Confining the equilibrium size of ¹A₁′ in two electrons on six charges 3/4 (triangular prism)

Two electrons move in the continuum around fixed point charges: a right triangular prism with every edge R has X(1), X(2) and X(3) at its base, and X(4), X(5) and X(6) above them in that order. In atomic units Ĥ = h₁ + h₂ + 1/r₁₂ + C/R, with h = −∇²/2 − (3/4)/r_X(1) − (3/4)/r_X(2) − (3/4)/r_X(3) − (3/4)/r_X(4) − (3/4)/r_X(5) − (3/4)/r_X(6). Here C/R is the centres' exact repulsion, so C is 9·(9/16)/1 + 6·(9/16)/1.414 ≈ 7.449. The point group is D3h, with X(1) at (0.58, 0, −0.50)R and the others placed by symmetry. E(R) is the lowest level in ¹A₁′ (totally symmetric). Where is its minimum, with the shape held fixed?

Bounds are rounded outwards (lower ones down, upper ones up), C is rounded down in the bound for small R, and each chord's constant term comes from its rounded slope. Gaps and the percentage come from the printed numbers, and the gaps are rounded up.

At each size, h is replaced by certified lower bounds on its levels, and 1/r₁₂ by the smaller (Q r₁₂ Q)⁻¹ on a set Q of orbital pairs. That is Bazley's lower bound on E, and it also gives a ρ below the next level. A normalized ψ of K correlated Gaussians gives the upper bound λ, with residual r = (Ĥ − λ)ψ. For a shift c that makes Ĥ + c positive, (Ĥ − E)(Ĥ − ρ)/(Ĥ + c) ≥ 0. This weighted form of Temple's inequality puts E within the gap μ(ρ + c)/(ρ − λ) of λ, for a certified μ ≥ ⟨r|(Ĥ + c)⁻¹|r⟩, rounded up far enough to cover the rounding of λ. An uncertified scan with a small basis locates the well and guides the choice of sizes. At R = 4.18, where ρ = −0.178 and c = 1.908:

K | λ | weighted gap
8 | −0.4163 | 0.00391·1.73/0.2383 ≤ 0.0284
16 | −0.41766 | 0.000725·1.73/0.23966 ≤ 0.00524
32 | −0.417911 | 0.000114·1.73/0.239911 ≤ 0.000823
64 | −0.417949 | 1.50×10⁻⁵·1.73/0.239949 ≤ 0.000109
128 | −0.4179546 | 1.87×10⁻⁶·1.73/0.2399546 ≤ 0.0000135

The well's lowest upper bound is U = −0.4179546, at R = 4.18. Other sizes, each with its own c, can do with fewer Gaussians where they lie well above that:

R | Bazley | ρ | K | λ | weighted gap | best lower bound L | seconds
1.2 | 0.4243 | 1.998 | 8 | 0.45420 | 0.00222·4.791/1.54380 ≤ 0.00689 | 0.44731 | 9.0
2.7 | −0.3813 | 0.127 | 16 | −0.37017 | 0.000485·1.819/0.49717 ≤ 0.00178 | −0.37195 | 9.6
3.75 | −0.4207 | −0.118 | 64 | −0.4159365 | 1.24×10⁻⁵·1.686/0.2979365 ≤ 0.0000702 | −0.4160067 | 35
4.05 | −0.4216 | −0.162 | 128 | −0.4177972 | 2.07×10⁻⁶·1.729/0.2557972 ≤ 0.0000140 | −0.4178112 | 100
4.13 | −0.4215 | −0.173 | 128 | −0.4179313 | 2.08×10⁻⁶·1.734/0.2449313 ≤ 0.0000148 | −0.4179461 | 94
4.18 | −0.4216 | −0.178 | 128 | −0.4179546 | 1.87×10⁻⁶·1.73/0.2399546 ≤ 0.0000135 | −0.4179681 | 100
4.24 | −0.4213 | −0.186 | 128 | −0.4179271 | 2.38×10⁻⁶·1.748/0.2319271 ≤ 0.0000180 | −0.4179451 | 88
4.33 | −0.4210 | −0.195 | 128 | −0.4177852 | 2.17×10⁻⁶·1.755/0.2227852 ≤ 0.0000171 | −0.4178023 | 95
4.65 | −0.4191 | −0.226 | 64 | −0.416531 | 1.58×10⁻⁵·1.823/0.190531 ≤ 0.000152 | −0.416683 | 26
5.5 | −0.4123 | −0.279 | 64 | −0.410841 | 1.83×10⁻⁵·1.957/0.131841 ≤ 0.000272 | −0.411113 | 26
6.8 | −0.4146 | −0.338 | 64 | −0.404419 | 1.84×10⁻⁵·2.407/0.066419 ≤ 0.000667 | −0.405086 | 30
7.3 | −0.4060 | −0.341 | 128 | −0.4039549 | 2.53×10⁻⁶·2.479/0.0629549 ≤ 0.0000997 | −0.4040546 | 72
7.8 | −0.4065 | −0.353 | 64 | −0.404716 | 1.70×10⁻⁵·2.513/0.051716 ≤ 0.000827 | −0.405543 | 23
9.3 | −0.4533 | −0.455 | 32 | −0.413 | no bound | −0.4533 | 13

Scaling lengths by R turns R²Ĥ into a kinetic energy plus R times a fixed potential, so R²E is concave and lies above its chords. Between sizes a and b, R²(E − U) is therefore at least its own chord less |U|(R − a)(b − R). Give each size with L > U the reach w = R√((L − U)/|U|), rounded down. By Cauchy–Schwarz, E stays above U between two sizes whose reaches add up to more than the step between them:

R | L − U | w | w + next w, against the step
1.2 | 0.8652646 | 1.72 | 2.615 > 1.5
2.7 | 0.0460046 | 0.895 | 1.151 > 1.05
3.75 | 0.0019479 | 0.256 | 0.331 > 0.3
4.05 | 0.0001434 | 0.075 | 0.0936 > 0.08
4.13 | 0.0000085 | 0.0186 | —
4.18 | −0.0000135 | no reach | —
4.24 | 0.0000095 | 0.0202 | 0.1028 > 0.09
4.33 | 0.0001523 | 0.0826 | 0.3386 > 0.32
4.65 | 0.0012716 | 0.256 | 0.959 > 0.85
5.5 | 0.0068416 | 0.703 | 1.893 > 1.3
6.8 | 0.0128686 | 1.19 | 2.52 > 0.5
7.3 | 0.0139000 | 1.33 | 2.67 > 0.5
7.8 | 0.0124116 | 1.34 | —
9.3 | −0.0353454 | no reach | —

For small R, uniting the centres and dropping the electrons' repulsion (1s², charge 9/2) gives E ≥ −20.25 + 7.4489/R, which is at least 4.57 up to R = 0.3. Its reach there is 1.03, and 2.75 > 0.9 joins it to R = 1.2. Over R ≤ 7.8, then, E is lowest between R = 4.13 and 4.24 (±1.3%), which proves a local minimum. The chords there, rounded down to R²E ≥ 7.2469217 − 3.4808200R and 7.3789261 − 3.5124000R, keep E above −0.417975 and −0.417980, so that minimum is in [−0.417980, −0.4179546]. E is at least −0.4040546 at R = 7.3 and down to −0.413 or less at 9.3, so a barrier separates the well from the latter size. Scaling a trial function of kinetic energy T from its own size a gives E(R) ≤ T(a/R)² + (λ − T)(a/R). That is weakest between R = 5.5 and 6.8, where T = 0.3725 and 0.3895, and keeps E below −0.402 all the way. So the barrier is between 0.0139000 and 0.015980 high. The minimum is at least 0.144520 above separated centres with one 1s electron on a charge 3/4 and one 1s electron on another charge 3/4 (−9/32 − 9/32 = −0.5625). Bazley's bounds alone first exceed U at R = 2.7 and 5.5, going outwards.